Ground-state bootstrap of two coupled Kerr oscillators with two-photon driving

Bosonic modes a and b have, with no cut-off on the number of quanta,
  H = a†²a² − 2a†a − 2(a†² + a²) + b†²b² − 2b†b − 2(b†² + b²) − (a†²b + b†a²) + 0.25(a†²b² + b†²a²).
Bound its lowest eigenvalue E₀ on both sides.

Bounds, including derived ones, are rounded outwards (lower ones down, upper ones up). Widths and growth factors come from the printed numbers, and keep two significant digits.

Means are taken in a ground state, averaged over a → −a and complex conjugation, so they are real. The equations of motion are
  [a, H] = 2a†a² + 0.5a†b² − 2a†b − 4a† − 2a
  [b, H] = 0.5b†a² + 2b†b² − a² − 4b† − 2b
Stationarity, ⟨[O, H]⟩ = 0, gives
  O = b: 0.5⟨b†a²⟩ + 2⟨b†b²⟩ − ⟨a²⟩ − 6⟨b⟩ = 0
  O = a²: 4⟨a†a³⟩ + ⟨a†ab²⟩ − 4⟨a†ab⟩ − 2⟨a²⟩ − 8⟨a†a⟩ + 0.5⟨b²⟩ − 2⟨b⟩ − 4 = 0
  O = b²: ⟨b†a²b⟩ + 4⟨b†b³⟩ − 2⟨a²b⟩ + 0.5⟨a²⟩ − 2⟨b²⟩ − 8⟨b†b⟩ − 4 = 0
  O = b†a²: 4⟨a†b†a³⟩ − 0.5⟨a†²a²b⟩ − 2⟨b†²a²b⟩ + ⟨a†b†ab²⟩ + ⟨a†²a²⟩ − 4⟨a†b†ab⟩ + 4⟨a²b⟩ − 8⟨a†ab⟩ + 0.5⟨b†b²⟩ − 2⟨b†b⟩ − 4⟨b⟩ = 0
  O = b†²a²: 4⟨a†b†²a³⟩ − ⟨a†²b†a²b⟩ − 4⟨b†³a²b⟩ + ⟨a†b†²ab²⟩ + 2⟨a†²a²b⟩ − 4⟨a†b†ab²⟩ − 0.5⟨a†²a²⟩ + 8⟨b†a²b⟩ − 8⟨a†ab²⟩ + 0.5⟨b†²b²⟩ − 2⟨b†b²⟩ + 4⟨a²⟩ − 4⟨b²⟩ = 0
No operator lowers the ground energy, so ⟨O†[H, O]⟩ ≥ 0:
  O = a: −2⟨a†²a²⟩ − 0.5⟨b†²a²⟩ + 2⟨b†a²⟩ + 4⟨a²⟩ + 2⟨a†a⟩ ≥ 0
  O = a†: 2⟨a†²a²⟩ + 0.5⟨b†²a²⟩ − 2⟨b†a²⟩ − 4⟨a²⟩ + 2⟨a†a⟩ − 2 ≥ 0
  O = b: −0.5⟨b†²a²⟩ − 2⟨b†²b²⟩ + ⟨b†a²⟩ + 4⟨b²⟩ + 2⟨b†b⟩ ≥ 0
  O = b†: 0.5⟨b†²a²⟩ + 2⟨b†²b²⟩ − ⟨b†a²⟩ − 4⟨b²⟩ + 2⟨b†b⟩ − 2 ≥ 0
  O = a†a: −⟨b†²a²⟩ + 4⟨b†a²⟩ + 8⟨a²⟩ ≥ 0
  O = a†b: −0.5⟨a†b†²a³⟩ + 2⟨a†²b†a²b⟩ + 0.5⟨b†³a²b⟩ − 2⟨a†b†²ab²⟩ + ⟨a†b†a³⟩ − 2⟨b†²a²b⟩ − 4⟨b†a²b⟩ − 0.5⟨b†²a²⟩ + 4⟨a†ab²⟩ + 4⟨a†b†ab⟩ − 2⟨b†²b²⟩ + ⟨b†a²⟩ + 4⟨b²⟩ ≥ 0

For a short certificate, H equals −25.7 + v†Gv, where the positive pivots of G's Gaussian elimination show that it is a sum of squares:
  v = (b², a², b†b, a†a, a†², b, b†, 1), G = [0.1792, 0.25, 0, 0, 0, −0.4258, 0, −0.7781; 0.25, 0.67612, −0.02, 0.09565, 0, −0.9673, −0.003, −2.056; 0, −0.02, 0.8208, 0, 0.02, 1.2505, −0.8247, −3.483; 0, 0.09565, 0, 0.288, −0.09565, −0.0274, 0.0274, −1.21576; 0, 0, 0.02, −0.09565, 0.03588, 0.003, −0.0327, 0.2473; −0.4258, −0.9673, 1.2505, −0.0274, 0.003, 3.3087, −1.2219, −2.626; 0, −0.003, −0.8247, 0.0274, −0.0327, −1.2219, 0.8365, 3.4507; −0.7781, −2.056, −3.483, −1.21576, 0.2473, −2.626, 3.4507, 24.79174], pivots ≈ 0.18, 0.33, 0.82, 0.26, 1.0×10⁻⁴, 0.012, 0.0017, 0.017
So E₀ ≥ −25.7.

By themselves, squares O†O with O above degree 2 add nothing, since their leading terms can't cancel. They count in the rows that impose both ⟨O†O⟩ ≥ 0 and ⟨O†[H, O]⟩ ≥ 0. The table has the least and greatest ⟨H⟩ that the constraints allow, for all O up to a degree, from exactly checked semidefinite duals. The width between them is relative to 0.587, the best upper bound's gain over the best coherent state, whose energy is about −24.877.

constraints | free moments | lower | upper | width | seconds
squares only | 21 | −25.602 | none | — | 0.04
both, degree 2 | 33 | −25.602 | −6.331 | 33 | 0.1
both, degree 3 | 72 | −25.578 | −10.643 | 25 | 0.6
both, degree 4 | 131 | −25.4639917 | −12.612 | 22 | 6
both, degree 5 | 214 | −25.463983759 | −19.124 | 11 | 47

A trial state with 30 oscillator states a mode gives E₀ ≤ −25.463983744. With constraints left out at degree 4, each bound's distance from the opposite end of the best interval, [−25.463983759, −25.463983744], grows by the factor in brackets:

restriction | lower | upper
O above degree 2 only annihilates | −25.585 (×15000) | −9.280 (×1.3)
O above degree 2 has at most one creation operator | −25.46486 (×110) | −11.500 (×1.1)
no O above degree 2 mixes modes | −25.4682 (×530) | −9.861 (×1.2)
⟨O†[H, O]⟩ ≥ 0 only to degree 3, stationarity kept | −25.464012 (×3.6) | −12.428 (×1.0)
⟨O†O⟩ only to degree 3 | −25.494 (×3800) | −12.270 (×1.0)

With ⟨H⟩ at most the trial state's energy, the constraints bound other means, beside uncertified values.

mean of | certified at degree 4 | an optimum with squares only
a†a | [4.12480, 4.12573] | 4.17
b†b | [3.29929, 3.29931] | 3.30
a†²a² | [16.3820, 16.3840] | 16.23
a†² + a² | [8.06999, 8.07011] | 8.03
a†b†ab | [13.5418, 13.5450] | 13.71

The best coherent state, rounded to a = 2 and b = 1.8, gives E₀ ≤ −24.862. The ratio ⟨a†²a²⟩/⟨a†a⟩² is in [0.9624, 0.9630], so the number distribution is narrower than Poisson's. The covariance of a†a and b†b is negative, in [−0.0703, −0.0639].